Sums of squares for a spin-½ chain of period two with XX, XZ and YY terms

Each cell n ∈ ℤ has two spins ½, with Pauli matrices (Xₙ, Yₙ, Zₙ) and (X′ₙ, Y′ₙ, Z′ₙ), and

H = Σₙ [−X′ₙXₙ₊₁ − 0.5 XₙX′ₙ + 0.5 XₙZ′ₙ − 1.5 YₙY′ₙ].

Bound the ground-state energy per cell, e, by writing H as a constant plus squares.

Bounds are rounded outwards (lower ones down, upper ones up). Gaps come from the printed numbers.

Term by term, e ≥ −3.5. Anticommuting terms do better: (−0.5X₁X′₁ + 0.5X₁Z′₁)² = 0.5 and (−X′₁X₂ − 1.5Y₁Y′₁)² = 3.25, so e ≥ −√0.5 − √3.25 ≥ −2.510.

A square A†A has a nonnegative mean, and a Pauli string's lies in [−1, 1]. Write ≃ for equality once summed over translates.
A = 10 − 9iY₂ − 4X′₁X₂ − 3Y₂Y′₂ + 11Z₂X′₂ has A†A = 327 − 80X′₁X₂ − 72X′₁Z₂ − 198X₂X′₂ − 66X₂Z′₂ − 60Y₂Y′₂ + 220Z₂X′₂ ≃ 327 − 198X₁X′₁ − 66X₁Z′₁ − 60Y₁Y′₁ + 220Z₁X′₁ − 80X′₁X₂ − 72X′₁Z₂.
B = 12 − 3iY₁ + 4X₁Z′₁ − 9Y₁Y′₁ − Z₁Z′₁ − 6X′₁X₂ + X′₁Z₂ has B†B = 288 − 18X₁X′₁ + 102X₁Z′₁ − 216Y₁Y′₁ − 72Z₁X′₁ − 144X′₁X₂ + 24X′₁Z₂.
The summand of H is then ≃ 0.00192 A†A + 0.00588 B†B − 2.32128 − 0.014 X₁X′₁ + 0.02696 X₁Z′₁ − 0.11472 Y₁Y′₁ + 0.00096 Z₁X′₁ + 0.00032 X′₁X₂ − 0.00288 X′₁Z₂, so e ≥ −2.48112, after subtracting the sizes of the leftover strings.

A better choice:
C = 9 − 2iY₁ − 2iY′₁ + 5X₁Z′₁ − 5Y₁Y′₁ − 3X′₁X₂ − X′₁X′₂ has C†C = 149 − 20X₁X′₁ + 90X₁Z′₁ − 82Y₁Y′₁ − 50Z₁X′₁ + 20Z₁Z′₁ − 54X′₁X₂ − 12Z′₁X₂ + 6X₂X′₂ − 18X′₁X′₂ − 4Z′₁X′₂ ≃ 149 − 14X₁X′₁ + 90X₁Z′₁ − 82Y₁Y′₁ − 50Z₁X′₁ + 20Z₁Z′₁ − 54X′₁X₂ − 12Z′₁X₂ − 18X′₁X′₂ − 4Z′₁X′₂.
D = 6 − iY′₂ − 3X′₁X₂ + Z′₁X₂ − 5Y₂Y′₂ + 2Z₂X′₂ has D†D = 76 − 36X′₁X₂ + 12Z′₁X₂ − 20X₂Z′₂ − 60Y₂Y′₂ + 24Z₂X′₂ + 4Z₂Z′₂ ≃ 76 − 20X₁Z′₁ − 60Y₁Y′₁ + 24Z₁X′₁ + 4Z₁Z′₁ − 36X′₁X₂ + 12Z′₁X₂.
E = 11 − 3iY₁ + 4iY′₁ − 4X′₁X₂ − Z′₁X₂ − 4X₂X′₂ − 5Y₂Y′₂ + 3Z₂X′₂ has E†E = 213 − 24Y₁Y′₁ − 96X′₁X₂ + 10Z′₁X₂ − 88X₂X′₂ − 30X₂Z′₂ − 110Y₂Y′₂ + 66Z₂X′₂ − 40Z₂Z′₂ + 32X′₁X′₂ + 8Z′₁X′₂ ≃ 213 − 88X₁X′₁ − 30X₁Z′₁ − 134Y₁Y′₁ + 66Z₁X′₁ − 40Z₁Z′₁ − 96X′₁X₂ + 10Z′₁X₂ + 32X′₁X′₂ + 8Z′₁X′₂.
The summand of H is then ≃ 0.0079 C†C + 0.0042 D†D + 0.00442 E†E − 2.43776 − 0.00044 X₁X′₁ + 0.0056 X₁Z′₁ − 0.00792 Y₁Y′₁ + 0.00248 Z₁X′₁ + 0.002 Z₁Z′₁ + 0.00212 X′₁X₂ + 0.0002 Z′₁X₂ + 0.00076 X′₁X′₂ − 0.00376 Z′₁X′₂, so e ≥ −2.46304, after subtracting the sizes of the leftover strings.

Matrix-product states of bond dimension χ give e ≤ −2.3577 (χ = 2) and −2.3606 (χ = 4 to 32). From its unrounded means, the best has ⟨C†C⟩ = 4.49, ⟨D†D⟩ = 5.1 and ⟨E†E⟩ = 7.56. With their weights these contribute 0.035 + 0.021 + 0.033 = 0.089 to its excess of about 0.102 over −2.46304, and the leftover strings the rest. The best product state found has −1.5811, which puts the correlation energy at about 0.7795. Gaps to −2.3606 below are fractions of that.

A semidefinite program finds the best squares built from all strings, of limited length, in a window of sites (ordered 1, 1′, 2, …), with leftover terms of H bounded by their size:

most factors | most sites spanned | window | strings | e ≥ | gap | time
1 | 1 | 4 | 13 | −3.208 | 109% | 0.01 s
1 | 1 | 12 | 37 | −3.208 | 109% | 0.02 s
2 | 2 | 4 | 40 | −2.442 | 10% | 0.02 s
2 | 2 | 10 | 112 | −2.3660 | 0.69% | 0.2 s
2 | 3 | 6 | 100 | −2.382 | 2.7% | 0.1 s
3 | 3 | 4 | 112 | −2.442 | 10% | 0.06 s
3 | 3 | 6 | 208 | −2.380 | 2.5% | 0.6 s
2 | 3 | 10 | 184 | −2.3653 | 0.60% | 2 s
3 | 4 | 6 | 397 | −2.380 | 2.5% | 3 s

So −2.3653 ≤ e ≤ −2.3606. The lower bound comes from the row (2, 3, 10), by a separate certificate that is not printed. The row (2, 2, 10) falls from −2.3660 to −2.428 when the squares may not use Xₙ anywhere, −2.426 without X′ₙ, −2.3702 without Z′ₙ, −2.3693 without XₙY′ₙ, −2.3690 without YₙX′ₙ, −2.3687 without Zₙ, −2.3677 without YₙZ′ₙ and −2.3664 without ZₙY′ₙ. Other strings, which it uses no more than these, were not tested.

uncertified mean | best row's optimum | trial state
X′ₙXₙ₊₁ | 0.336 | 0.313
XₙX′ₙ | 0.747 | 0.729
XₙZ′ₙ | −0.636 | −0.657
YₙY′ₙ | 0.892 | 0.903
ZₙX′ₙ | −0.626 | −0.648
ZₙZ′ₙ | −0.656 | −0.652
Z′ₙXₙ₊₁ | −0.055 | −0.036
X′ₙX′ₙ₊₁ | 0.260 | 0.230
Z′ₙX′ₙ₊₁ | −0.047 | −0.027